A Delsarte–Yudin test of 8 mutually unbiased bases in dimension 16 as a ground state of exp(−4r²) on ℂP¹⁵

N = 128 pure states of a system with 16 levels act as classical particles. Unit vectors x and y have the distance r = √(1 − |⟨x,y⟩|²). The energy E sums exp(−4r²) over all 8128 pairs, and E₀ is its minimum. The candidate is 8 of the 17 mutually unbiased bases that are known to exist here.

Bounds are rounded outwards (lower ones down, upper ones up). Unlike other decimals, differences from a bound (also as percentages) use its printed value.

A vector is orthogonal to the 15 others of its basis, and has squared overlap 1/16 with the 112 in other bases.

With t = |⟨x,y⟩|², a pair has f(t) = exp(4t − 4). The zonal polynomials of ℂP¹⁵ are P₁ = (16t − 1)/15, P₂ = (153t² − 34t + 1)/120, P₃ = (1140t³ − 513t² + 54t − 1)/680, … Decimals are calculated from unrounded values, and then rounded.
t | partners n | f | P₁ | P₂ | P₃
0 | 15 | 0.01831564 | −1/15 | 1/120 | −1/680
1/16 | 112 | 0.02351775 | 0 | −9/2048 | 133/139264
So E/N = ½ Σ n f = 1.454361. The candidate's structure factors S_k = 1 + Σ n P_k are S₁ = 0, S₂ = 81/128, S₃ = 9443/8704, so it's a 1-design. Any configuration's S_k are sums of squares, and for h = Σ c_k P_k,
2E/N = 128c₀ − h(1) + Σ n (f − h) + Σ_(k≥1) c_k S_k.
A bound needs h ≤ f and c₁, c₂, … ≥ 0.

Interpolating f at its own 0, 1/16, 1/16 gives Newton coefficients 0.01831564, 0.08323371, 0.1733964, and h = 0.02411539 + 0.1039959 P₁ + 0.1359971 P₂. It proves E₀/N ≥ 1.41133, and misses the candidate by (c₂S₂)/2 ≈ 0.0430.

With S₁ = 0 the 127 partners have the mean t = 7/127, so Jensen's inequality suggests a tangent nearby. At t = 1/18, f = 0.02287346 and f′ = 0.09149386, so the tangent is h = 0.02350884 + 0.08577549 P₁. The slack f − h = (t − 1/18)² f⁽²⁾(ξ)/2 is nonnegative, like every derivative of f. Hence E₀/N ≥ (128c₀ − h(1))/2 ≈ (128 × 0.02350884 − 0.1092843)/2, and
1.44992 ≤ E₀/N ≤ 1.45437.

These bounds differ by 0.00445, which is 5.1% of the 0.0870 saved over random positions. Of the slack, 88.8% comes from t = 0 and 11.2% from t = 1/16. The candidate is not a ground state: numerical descent reaches a verified E/N ≤ 1.45239, which is below the candidate's E/N by 0.00197, or 44% of the gap. So 1.44992 ≤ E₀/N ≤ 1.45239.